Barta's bound for the XXZ model on an 18-site fragment of the face-centred cubic lattice

For 18 spins 1/2, H = Σ (−SᵢˣSⱼˣ − SᵢʸSⱼʸ − 0.5 SᵢᶻSⱼᶻ) over 35 bonds: 1–3, 1–5, 1–6, 1–8, 2–4, 2–6, 2–7, 2–9, 3–5, 3–8, 4–7, 4–9, 5–8, 5–12, 6–8, 6–9, 6–13, 7–9, 7–14, 10–12, 10–13, 10–15, 10–17, 11–13, 11–14, 11–16, 11–18, 12–15, 12–17, 13–17, 13–18, 14–16, 14–18, 15–17, 16–18. Bound the lowest energy E with total Sᶻ = 0, and the step from E to the lowest energy with Sᶻ = 1.

Bounds are rounded outwards (lower ones down, upper ones up) unless marked “about”, and the stars' minima are rounded down. Errors and the step's range come from the printed bounds.

Every exchange element is −1/2, though the graph has odd loops, so E ≥ min Hψ/ψ for any ψ > 0 on the 48,620 configurations with 9 spins down. If a counts antiparallel bonds, ψ = 1 has Hψ/ψ = −4.375 − 0.25a. As a is at most 27 and averages 35×2×9×9/(18×17) = 315/17, −11.125 ≤ E ≤ −9.007.

Take ψ = tᵃ with t = 1.05. Exchanging an antiparallel bond's spins adds −½t^(the change in a) to the diagonal energy. The worst configuration at 12 of the 23 values of a:
a | configurations | down spins of the worst | Hψ/ψ
27 | 2 | {1,2,8,9,12…16} | 2.375 − ½(8t⁻¹ + 10t⁻² + 8t⁻⁵ + t⁻⁸) ≥ −9.443
25 | 92 | {1,2,4,8,11…15} | 1.875 − ½(2t + 2 + 6t⁻¹ + 8t⁻² + 6t⁻³ + t⁻⁴) ≥ −9.664
23 | 1496 | {1,2,3,4,10…14} | 1.375 − ½(4t + 5 + 8t⁻¹ + 6t⁻²) ≥ −9.756
21 | 6216 | {1,4,6,7,8,10,14,16,17} | 0.875 − ½(4t² + 4t + 5 + 8t⁻¹) ≥ −9.740
19 | 7646 | {1,2,5,6,9,11,12,15,16} | 0.375 − ½(t⁴ + 4t² + 10t + 4) ≥ −9.688
17 | 4860 | {1,3,4,5,7,11,12,14,15} | −0.125 − ½(t⁵ + t³ + 6t² + 6t + 2 + t⁻¹) ≥ −9.276
15 | 2296 | {1,3,4,5,7,10,12,14,15} | −0.625 − ½(2t⁵ + 6t² + 5t + 2) ≥ −8.834
13 | 1304 | {2,4,5,7,9,10,12,15,16} | −1.125 − ½(3t⁵ + t⁴ + 3t² + 4t + 1 + t⁻¹) ≥ −8.378
11 | 406 | {2,3,4,5,7,9,10,12,15} | −1.625 − ½(t⁶ + 3t⁵ + 3t² + 3t + 1) ≥ −7.939
9 | 80 | {2,4,6,7,9,10,12,13,17} | −2.125 − ½(t⁶ + 4t⁵ + t⁴ + 2t + t⁻¹) ≥ −7.482
7 | 16 | {2,4,6,7,9,10,12,15,17} | −2.625 − ½(2t⁶ + 4t³ + 1) ≥ −6.781
3 | 2 | {1…9} | −3.625 − ½(t⁸ + 2t⁶) ≥ −5.704
The other values of a give at least −9.750, so E ≥ −9.756. Raising t worsens the row a = 21, and lowering it a = 23. Numerically, those values of a hold 23% and 8.1% of the true state's weight.

For comparison, a star of d bonds with Sᶻ = m has its lowest level at −Δ/4 − ½√((d+1)²/4 + (Δ² − 1)m²) if |m| ≤ (d − 1)/2, where Δ = −0.5 is the zz coupling. Its polarized states, at Δd/4, lie higher. H is half the sum of the stars of 3, 4 and 5 bonds around every site, with the minima 0.125 − 4/4, 0.125 − ½√(2.5² − 0.75×0.5²) and 0.125 − 6/4, so E ≥ ½(−4×0.875 − 12×1.107 − 2×1.375) = −9.767.

The eigenvector certifies −9.31251 ≤ E ≤ −9.31250. Barta's and Rayleigh's bounds, each optimized, with parameters counted after symmetry and errors relative to that upper end:
  tᵃ (1 parameter, 0.2 s): −9.746 (4.7%) and −9.205 (1.2%)
  a factor per bond (7 parameters, 0.3 s): −9.660 (3.7%) and −9.275 (0.40%)
  + pairs at distance 2 (13 parameters, 0.5 s): −9.489 (1.9%) and −9.3054 (0.076%)
  + all pairs (25 parameters, 1 s): −9.383 (0.76%) and −9.3113 (0.013%)
Rayleigh's best t is about 1.116, and at its unrounded value Barta's bound is about −10.5.

With 8 spins down, such functions give [−9.326, −9.2477]. So by them alone the step lies between −9.326 + 9.3113 = −0.0147 and −9.2477 + 9.383 = 0.1353, which doesn't even show its sign. That sector's eigenvector certifies [−9.24881, −9.24880], and the two eigenvectors narrow the difference to [0.06369, 0.06371].